Weighted Anderson clusters for the spin-½ Heisenberg two-leg ladder with ring exchange

Each cell n ∈ ℤ has spins aₙ and bₙ of length ½ (ħ = 1), and

H = Σₙ [aₙ·aₙ₊₁ + bₙ·bₙ₊₁ + aₙ·bₙ + 0.2 R(aₙ, bₙ, bₙ₊₁, aₙ₊₁)],

where R is the cyclic permutation of four spins plus its inverse. Bound the ground-state energy per cell, e, by sharing each coupling among its copies in a finite cluster, equally and then optimally.

Gaps come from the printed, rounded bounds.

If the translates of K add up to H, then e is at least K's lowest level. All bounds are verified and rounded outwards. On the consecutive sites a₁, b₁, a₂, b₂ (written a₁…b₂), equal shares give

K = a₁·a₂ + b₁·b₂ + (1/2) (a₁·b₁ + a₂·b₂) + (1/5) R(a₁, b₁, b₂, a₂).

For total spin 0, with a₁ + b₁ of length 0 or 1, the matrix is [[−11/20, −3√3/10], [−3√3/10, −19/20]]. The sectors of K begin at −(15 + 2√31)/20 ≈ −1.307 for total spin 0 (2 multiplets), −1.15 for 1 (3) and 1.15 for 2 (1). So e ≥ −1.307.

On a₁…a₃, equal shares give

K = (1/2) (a₁·a₂ + a₂·a₃ + a₁·b₁ + a₂·b₂) + b₁·b₂ + (1/5) R(a₁, b₁, b₂, a₂).

The sectors of K begin at −1.384 for total spin ½ (5 multiplets), −1.009 for 3/2 (4) and 1.15 for 5/2 (1). So e ≥ −1.384.

The lowest multiplet has ⟨a₁·a₂⟩ = −0.05 and ⟨a₂·a₃⟩ = −0.67; ⟨a₁·b₁⟩ = −0.24 and ⟨a₂·b₂⟩ = −0.14. To first order, moving part of a positive coupling to a copy with a higher mean raises the level. Optimizing and rounding gives

K = 0.8 a₁·a₂ + 0.2 a₂·a₃ + b₁·b₂ + 0.5 a₁·b₁ + 0.5 a₂·b₂ + 0.2 R(a₁, b₁, b₂, a₂).

The sectors of K begin at −1.242 for total spin ½, −1.083 for 3/2 and 1.15 for 5/2. So e ≥ −1.242. This cluster's −1.236 in the table below uses the shares before rounding.

Matrix-product states of bond dimension χ give e ≤ −0.924 (χ = 2), −1.037 (χ = 4), −1.063 (χ = 8), −1.068 (χ = 16) and −1.069 (χ = 32 to 48). For 13 of the 21 clusters tried, picked by their results, the table has the lower bound with equal shares, that level's total spin, and the bound with optimized shares. A gap is the distance to −1.069 as a fraction of that bound's depth below the infinite-temperature energy of 0.05.

cluster | spins | states | equal shares | total spin | gap | optimized | gap | time
a₁…b₂ | 4 | 16 | −1.307 | 0 | 21% | −1.307 | 21% | 0.01 s
a₁…a₃ | 5 | 32 | −1.384 | ½ | 28% | −1.236 | 15% | 0.03 s
b₁…a₄ | 6 | 64 | −1.265 | 1 | 18% | −1.186 | 10% | 0.03 s
a₁…a₄ | 7 | 128 | −1.220 | ½ | 13% | −1.166 | 8.7% | 0.07 s
a₁…b₄ | 8 | 256 | −1.183 | 0 | 10% | −1.142 | 6.5% | 0.2 s
a₁…a₅ | 9 | 512 | −1.180 | ½ | 9.9% | −1.127 | 5.2% | 0.3 s
a₁…b₅ | 10 | 1024 | −1.146 | 0 | 6.9% | −1.111 | 3.8% | 0.8 s
a₁…a₆ | 11 | 2048 | −1.154 | ½ | 7.6% | −1.105 | 3.2% | 1 s
a₁…b₆ | 12 | 4096 | −1.132 | 0 | 5.6% | −1.099 | 2.7% | 5 s
b₁…a₇ | 12 | 4096 | −1.185 | 0 | 10% | −1.105 | 3.2% | 5 s
a₁…a₇ | 13 | 8192 | −1.140 | ½ | 6.3% | −1.095 | 2.3% | 7 s
a₁…b₇ | 14 | 16384 | −1.123 | 0 | 4.8% | −1.092 (unconverged) | 2.1% | 16 s
b₁…a₈ | 14 | 16384 | −1.141 | 1 | 6.4% | −1.091 | 2.0% | 15 s

So −1.091 ≤ e ≤ −1.069. The lower bound comes from the row b₁…a₈, by a separate certificate that is not printed. Optimized, a₁…b₅ already beats the −1.123 of 14 spins with equal shares. On a₁…a₆ optimizing gains 0.049. With the rest kept equal, reweighting aₙ·aₙ₊₁, bₙ·bₙ₊₁ and aₙ·bₙ alone recovers 97% of the unrounded gain; R(aₙ, bₙ, bₙ₊₁, aₙ₊₁) alone, 0.6% (separate gains need not add up).

On b₁…a₈, the rounded shares below, listed from left to right, prove e ≥ −1.093. This cluster's −1.091 in the table above uses the shares before rounding. At the optimum, some state of the lowest level gives all copies of a term one mean. The means are uncertified.

term | copies' means at equal shares | new shares | common mean at the optimum | trial state
aₙ·aₙ₊₁ | −0.48, −0.30, −0.35, −0.41, −0.22, −0.60 | 0.1, 0.22, 0.29, 0.24, 0.12, 0.03 | −0.386 | −0.376
bₙ·bₙ₊₁ | −0.60, −0.22, −0.41, −0.35, −0.30, −0.48 | 0.03, 0.12, 0.24, 0.29, 0.22, 0.1 | −0.386 | −0.376
aₙ·bₙ | −0.28, −0.25, −0.26, −0.26, −0.25, −0.28 | 0.05, 0.18, 0.27, 0.27, 0.18, 0.05 | −0.266 | −0.273
R(aₙ, bₙ, bₙ₊₁, aₙ₊₁) | −0.47, −0.43, −0.44, −0.43, −0.47 | 0.03, 0.04, 0.06, 0.04, 0.03 | −0.261 | −0.218

Periodic rings have the uncertified energies per cell −1.0968 for 6 cells (below [−1.091, −1.069]), −1.0289 for 7 (above) and −1.0850 for 8 (inside).

With coupling J on R(aₙ, bₙ, bₙ₊₁, aₙ₊₁), the cluster a₁…a₃ has these rounded best shares. The upper bounds use χ ≤ 16.

J | equal-share bound | shares of aₙ·aₙ₊₁ | aₙ·bₙ | e ≥ | e ≤
0.1 | −1.320 | 0.6, 0.4 | 0.4, 0.6 | −1.289 | −1.079
0.3 | −1.525 | 1, 0 | 0.5, 0.5 | −1.35 | −1.113
0.4 | −1.692 | 1, 0 | 0.5, 0.5 | −1.55 | −1.201
0.6 | −2.056 | 1, 0 | 0.5, 0.5 | −1.95 | −1.461